Gap of a frustration-free condensate with 4 modes

N bosons with annihilators a, b, c, d have the Hamiltonian H/N, where H = B₁†B₁ + B₂†B₂ + B₃†B₃ + B₄†B₄ + 2B₅†B₅ + 2B₆†B₆ + 2B₇†B₇ and
B₁ = a² − bc
B₂ = ab − b²
B₃ = ab − bc
B₄ = ad − bd
B₅ = ad − cd
B₆ = bc − cd
B₇ = bd − c²
Bound the least nonzero level Δ as N → ∞.

All bounds are rounded outwards (lower ones down, upper ones up). The percentage width comes from the printed bounds.

H is a sum of positive terms hᵢⱼ, one for each pair of particles. On monomials in the creation operators it acts by differentiation, and is an integer matrix. Two particles: H = [[2,0,0,0,−1,0,0,0], [0,2,0,−2,−1,0,0,0], [0,0,3,0,0,−1,0,−2], [0,−1,0,2,0,0,0,0], [−2,−1,0,0,4,0,0,−2], [0,0,−1,0,0,3,−4,0], [0,0,0,0,0,−2,4,0], [0,0,−2,0,−2,0,0,4]] on a²,ab,ad,b²,bc,bd,c²,cd; and H = 0 on any other pair. So a pair term has norm at most 6.966.

Upper bounds. A condensate φ on which every B vanishes has zero energy. Move one boson to an eigenvector of the weighted sum of ∇B∇Bᵀ/|φ|². That state is an eigenstate of H/N up to an error of order 1/√N, so each nonzero eigenvalue x is at least Δ. For example, by amplitudes a:b:c:d,
0:0:0:1 has [[3,−1,−2,0], [−1,3,0,0], [−2,0,4,0], [0,0,0,0]], x(x³ − 10x² + 28x − 20) = 0, so Δ ≤ 1.097.
1:1:1:1 has [[9,−4,−5,0], [−4,7,−3,0], [−5,−3,12,−4], [0,0,−4,4]]/4, x(16x³ − 128x² + 301x − 188) = 0, so Δ ≤ 0.9894.

Lower bounds. H² sums products of pair terms that coincide (≥ 0), share one particle (T) or are disjoint (R ≥ 0). If T + tR ≥ κH for n particles and some fixed t, averaging over the n-subsets of N particles gives T + tR(n − 3)/(N − 3) ≥ κH(N − 2)/(n − 2). For large N the left side is at most H², so Δ ≥ κ/(n − 2).

Lower bounds on Δ as n grows. Knabe's version uses only the n-particle gap ε and the pair term's norm, and the other columns are κ/(n − 2):
n | largest matrix | gap ε of H ≥ | Knabe (ε − 6.966)/(n − 2) | t = 0 | t = 1 | t = 100 | seconds
3 | 19 | 1.236 | none | fails (≈ −2.1) | fails (≈ −2.1) | fails (≈ −2.1) | 0.02
4 | 34 | 2.225 | none | fails (≈ −0.83) | fails (≈ −0.66) | fails (≈ −0.073) | 0.02
5 | 55 | 3.066 | none | fails (≈ −0.44) | fails (≈ −0.23) | 0.470 | 0.03
7 | 119 | 4.883 | none | fails (≈ −0.11) | 0.196 | 0.873 | 0.07
10 | 285 | 8.006 | 0.13 | 0.0866 | 0.508 | 0.972 | 0.4

So 0.972 ≤ Δ ≤ 0.9894, a width of 1.8% of the upper bound. A worst state (uncertified) at n = 10, t = 100 has mean composition 23:24:22:31%, against 25:25:25:25% for the best condensate above.